A lower bound worked in full for the 1-cyanoallyl radical (C₄H₄N) with C1–H1 at 1.8 Å, (3e, 3o)

The model geometry is planar Cs, with these bond lengths in Å: C1–C2 1.36; C2–C3 1.40; C3–C4 1.38; C4–N 1.16; C1–H1 1.08; C1–H2 1.07; C2–H3 1.08; C3–H4 1.08. Angles: C3–C4–N 180°, C3–C2–C1 123°, C4–C3–C2 123°, H3–C2–C1 119°, H1–C1–C2 121°, H2–C1–C2 122°, H4–C3–C2 120°. Dihedrals: C4–C3–C2–C1 180°, C3–C2–C1–H1 0°. From there C1–H1 is set to 1.8 Å, the pieces moving rigidly. H is the Coulomb Hamiltonian of 3 electrons in the 3 natural orbitals of a ²A″ CASSCF/6-31G solution, with 16 inner orbitals (14 a′, 2 a″) kept full.

Orbitals (Cs labels; main atomic weights):
1 (a′): σ(C1–H1); H1 1s 49%, C1 2p 41%
2 (a″): nonbonding π; C3 2p 61%, C1 2p 25%
3 (a′): σ*(C1–H1); H1 1s 51%, C1 2p 36%

With E_pq = Σ_σ a†_pσ a_qσ, and leaving out the constant energy of the nuclei and inner orbitals, H = Σ h_pq E_pq + ½ Σ (pq|rs)(E_pq E_rs − δ_qr E_ps). The integrals below, rounded to whole millihartrees (mEh), define this finite model, whose lower bounds say nothing about the continuum. Those not related to them by permutation symmetry are zero.
h₁₁ = −1182, h₂₂ = −788, h₃₃ = −912, h₁₃ = 38
(11|11) = 496, (22|22) = 373, (33|33) = 528, (11|22) = 228, (11|33) = 499, (22|33) = 232
(12|12) = 6, (13|13) = 170, (23|23) = 6
(11|13) = 6, (12|23) = −6, (13|22) = −47, (13|33) = 7

Enclose its lowest doublet energy E by a trial state and a certificate short enough to check.

Energy bounds are rounded outwards (lower ones down, upper ones up), and floors on eigenvalues and the certificate's constant are rounded down. Gaps come from the printed energies.

The determinant Φ with occupations |210⟩ has E₀ = 2h₁₁ + h₂₂ + (11|11) + 2(11|22) − (12|12) = −2206. These orthogonal functions have its spin:
E₃₁²Φ/2, with coupling to Φ (13|13) = 170, lies −2h₁₁ + 2h₃₃ − (11|11) + (33|33) − 2(11|22) + 2(22|33) + (12|12) − (23|23) = 580 above it
On Φ and these, H − E₀ has the lower triangle [0; 170, 580]. The coefficients 1, −0.27 give E ≤ −2206 − 49.518/1.0729 ≤ −2252.15. Full CI, which is numerically exact, gives E ≤ −2252.645, so the correlation energy E₀ − E is 46.645 mEh.

On 3 electrons, H is a sum over pairs of K = (h + h′)/2 + v, where h and h′ act on the pair's two electrons and v is their repulsion. A doublet has on average 1.5 singlet and 1.5 triplet pairs. Each costs at least K's lowest eigenvalue for its spin (the D condition). The normalized pair 11 has 2×(−1182)/2 + 496 = −686.0, and 12 has (−1182 − 788)/2 + 228 ± 6. Here are K's blocks, as rounded lower triangles, each with a floor on its eigenvalues that was proved by exact elimination.
Singlet 11, 13, 22, 33: [−686.0; 35.4, −378.0; 6.0, −8.5, −415.0; 170.0, 36.8, 6.0, −384.0] ≥ −763.2
Singlet 12, 23: [−751.0; −34.0, −612.0] ≥ −758.9
Triplet 12, 23: [−763.0; 22.0, −624.0] ≥ −766.4
Triplet 13: −718.0
So E ≥ −1.5×763.2 − 1.5×766.4 = −2294.4, a gap of 90% of the correlation energy.

Holes give the Q condition. The full shell has the Fock elements F₁₁ = −1182 + 496 + 2×228 − 6 + 2×499 − 170 = 592, F₂₂ = −788 + 373 + 2×228 − 6 + 2×232 − 6 = 493, F₃₃ = −912 + 528 + 2×499 − 170 + 2×232 − 6 = 902 and F₁₃ = −37, and the energy tr(h + F) = −895. Its 3 holes have −F for h and the same repulsion, and form 1.5 singlet and 1.5 triplet pairs.
Singlet 11, 13, 22, 33: [−96.0; 34.6, −78.0; 6.0, −8.5, −120.0; 170.0, 36.1, 6.0, −374.0] ≥ −455.5
Singlet 12, 23: [−308.5; −34.5, −459.5] ≥ −467.1
Triplet 12, 23: [−320.5; 22.5, −471.5] ≥ −474.8
Triplet 13: −418.0
So E ≥ −895 − 1.5×467.1 − 1.5×474.8 ≥ −2307.9, a gap of 118%.

Subtracting squares first does better. Let γ_pq = ⟨E_pq⟩ and Γ_pq,rs = Σ_στ ⟨a†_pσ a†_qτ a_sτ a_rσ⟩ = Γ_qp,sr = Γ_rs,pq in a real state, so that ⟨H⟩ = Σ h_pq γ_pq + ½ Σ (pr|qs) Γ_pq,rs. ‖B‖² is ⟨B†B⟩ summed over any spin components, and σ_pq = a†_p σ a_q with Pauli's matrices.
s₁ = ‖σ₁₃ − 0.27σ₃₁ + 0.05σ₂₂‖² = 0.2187γ₁₁ + 0.0075γ₂₂ + 3γ₃₃ − 2.1458Γ₁₃,₁₃ − 1.0729Γ₁₃,₃₁ − 0.0075Γ₂₂,₂₂ + 1.62Γ₁₁,₃₃ − 0.146Γ₁₂,₂₃ − 0.073Γ₁₂,₃₂
s₂ = ‖−E₂₂ + 0.5E₁₃ + 0.14E₃₁ + 1‖² = 1 + 0.0196γ₁₁ − γ₂₂ + 0.25γ₃₃ + 1.28γ₁₃ + 0.2696Γ₁₃,₃₁ + Γ₂₂,₂₂ + 0.14Γ₁₁,₃₃ − 1.28Γ₁₂,₃₂
s₃ = ‖E₁₃ + 0.27E₂₂ + 0.27E₃₁ − 0.27‖² = 0.0729 + 0.0729γ₁₁ − 0.0729γ₂₂ + γ₃₃ − 0.6858γ₁₃ + 1.0729Γ₁₃,₃₁ + 0.0729Γ₂₂,₂₂ + 0.54Γ₁₁,₃₃ + 0.6858Γ₁₂,₃₂

In ⟨H⟩ − 76.5s₁ − 101.2s₂ − 43.5s₃, these coefficients change:
constant: −101.2 − 0.0729×43.5 ≥ −104.38
γ₁₁: −1182 − 0.2187×76.5 − 0.0196×101.2 − 0.0729×43.5 ≈ −1203.89
γ₂₂: −788 − 0.0075×76.5 + 101.2 + 0.0729×43.5 ≈ −684.2
γ₃₃: −912 − 3×76.5 − 0.25×101.2 − 43.5 = −1210.3
γ₁₃: 76 − 1.28×101.2 + 0.6858×43.5 ≈ −23.7
Γ₁₃,₁₃: 499 + 2.1458×76.5 ≈ 663.15
Γ₁₃,₃₁: 170 + 1.0729×76.5 − 0.2696×101.2 − 1.0729×43.5 ≈ 178.12
Γ₂₂,₂₂: 186.5 + 0.0075×76.5 − 101.2 − 0.0729×43.5 ≈ 82.7
Γ₁₁,₃₃: 170 − 1.62×76.5 − 0.14×101.2 − 0.54×43.5 ≈ 8.41
Γ₁₂,₂₃: −12 + 0.146×76.5 ≈ −0.83
Γ₁₂,₃₂: −94 + 0.073×76.5 + 1.28×101.2 − 0.6858×43.5 ≈ 11.29
Sharing each, unrounded, among its equal moments gives new integrals, and a new K.
Singlet 11, 13, 22, 33: [−707.89; 0.10, −365.82; 6.00, −8.49, −518.80; 8.41, 1.52, 6.00, −682.30] ≥ −710.50
Singlet 12, 23: [−710.04; −0.70, −709.25] ≥ −710.45
Triplet 12, 23: [−722.04; −0.13, −721.25] ≥ −722.07
Triplet 13: at least −722.07
So E ≥ −104.38 − 1.5×710.50 − 1.5×722.07 ≥ −2253.24, a gap of 1.3%, and with the short trial state −2253.24 ≤ E ≤ −2252.15.

What each square buys, with the weights optimized afresh each time:
square | E ≥ with those up to it | E ≥ with all but it
s₁ | −2290.8 | −2287.1
s₂ | −2265.2 | −2290.8
s₃ | −2253.2 | −2265.2

A semidefinite program over all squares of aa, a†a† and a†a (DQG) certifies −2252.815 (a gap of 0.36%, in 0.02 s). Adding T1 and T2′, the sums of two squares of cubic operators whose three-electron terms cancel, gives −2252.646 (exact but for rounding).